The transverse-field Ising model on an 8-site fragment of the kagome lattice, at Γ = 1

With Pauli matrices on 8 sites, H = C − Γ Σ Xᵢ and C = Σ J ZᵢZⱼ over 10 bonds:
J = 1 on 1–3, 1–4, 2–3, 3–4, 4–5, 4–6, 5–6, 6–7, 6–8, 7–8
Bound the lowest energy E₀.

Bounds are rounded outwards (lower ones down, upper ones up), and the values g(b) are rounded down before they are summed. Errors come from the printed bounds.

C is least, −4, in 54 configurations, such as {3,6} down, which frustrates 1–4, 4–5, 7–8. So −4 − 8×1 = −12 ≤ E₀ ≤ −8, the energy with every X = 1. Give each site half of its bonds' energy, of size at most ½Σ|J|. Xᵢ anticommutes with that, so E₀ ≥ −√(1² + 0.5²) − 4×√(1² + 1²) − √(1² + 1.5²) − 2×√(1² + 2²) ≥ −13.050. That ignores frustration. Sharing out only 0.3C, and bounding the rest by C's minimum, E₀ ≥ −0.7×4 − √(1² + 0.15²) − 4×√(1² + 0.3²) − √(1² + 0.45²) − 2×√(1² + 0.6²) ≥ −11.417.

No off-diagonal element is positive, so E₀ ≥ min Hψ/ψ over configurations, for any ψ > 0 (Barta). Take ψ = r^(C/2) with r = 0.71. If flipping site i raises C by 2bᵢ, then Hψ/ψ = Σ g(bᵢ) with g(b) = −b/2 − 0.71ᵇ, which is at least −2.255 at b = 4, −1.858 at 3, −1.505 at 2, −1.21 at 1, −1 at 0, −0.909 at −1, −0.984 at −2, −1.294 at −3, −1.936 at −4. The worst configuration at each value of C:
C | configurations | down spins of the worst | Hψ/ψ
−4 | 54 | {3,6} | g(4) + g(3) + g(1) + 5g(0) ≥ −10.323
−2 | 54 | {1,6} | g(4) + g(2) + 4g(0) + 2g(−1) ≥ −9.578
0 | 54 | {2,4} | g(4) + 2g(1) + 2g(0) + 3g(−2) ≥ −9.627
2 | 54 | {6} | g(4) + 3g(0) + g(−1) + 2g(−2) + g(−3) ≥ −9.426
4 | 18 | {3} | g(3) + g(1) + g(0) + 4g(−2) + g(−4) ≥ −9.94
6 | 18 | {7} | g(2) + g(0) + g(−1) + 3g(−2) + g(−3) + g(−4) ≥ −9.596
8 | 2 | {2} | g(1) + g(−1) + 4g(−2) + 2g(−4) ≥ −9.927
10 | 2 | {} | g(−1) + 4g(−2) + g(−3) + 2g(−4) ≥ −10.011
So Barta's bound is E₀ ≥ −10.323.

The eigenvector certifies −9.67385 ≤ E₀ ≤ −9.67384. It has mean X ≈ 0.87, and weight ≈ 0.62 on the 54 minima of C. Optimized Barta and Rayleigh bounds, with sizes counted after symmetry, and errors from that upper end relative to the 1.67384 that it gains below −8:
  log ψ ∝ C (1 parameter): −10.308 (38%) and −9.647 (1.6%)
  a weight per bond (9 parameters): −10.008 (20%) and −9.656 (1.1%)
  + ZᵢZⱼ at distance 2 (17 parameters): −9.775 (6.0%) and −9.6722 (0.098%)
  + all ZᵢZⱼ (22 parameters): −9.762 (5.3%) and −9.67289 (0.057%)
  + any function of each bᵢ (27 parameters): −9.694 (1.2%) and −9.67375 (<0.01%)
Minimizing ⟨H⟩ subject only to ⟨O†O⟩ ≥ 0 needs no enumeration. It gives −9.850 (11%; 73 moments) with O spanned by 1 and single Paulis, −9.850 (11%; 141 moments) with bond ZZ too and −9.67431 (0.028%; 698 moments, 0.2 s) with all bond strings.

The two simple lower bounds at other fields, each retuned, with wC shared out among the sites and the rest bounded by C's minimum:
Γ | w | anticommutation ≥ | r | Barta ≥ | E₀ ≤
0.25 | 0.1 | −5.87 | 0.5 | −5.43 | −5.07
3 | 0.95 | −26.25 | 0.8622 | −25.17 | −24.72
10 | 1 | −80.72 | 0.9527 | −80.42 | −80.23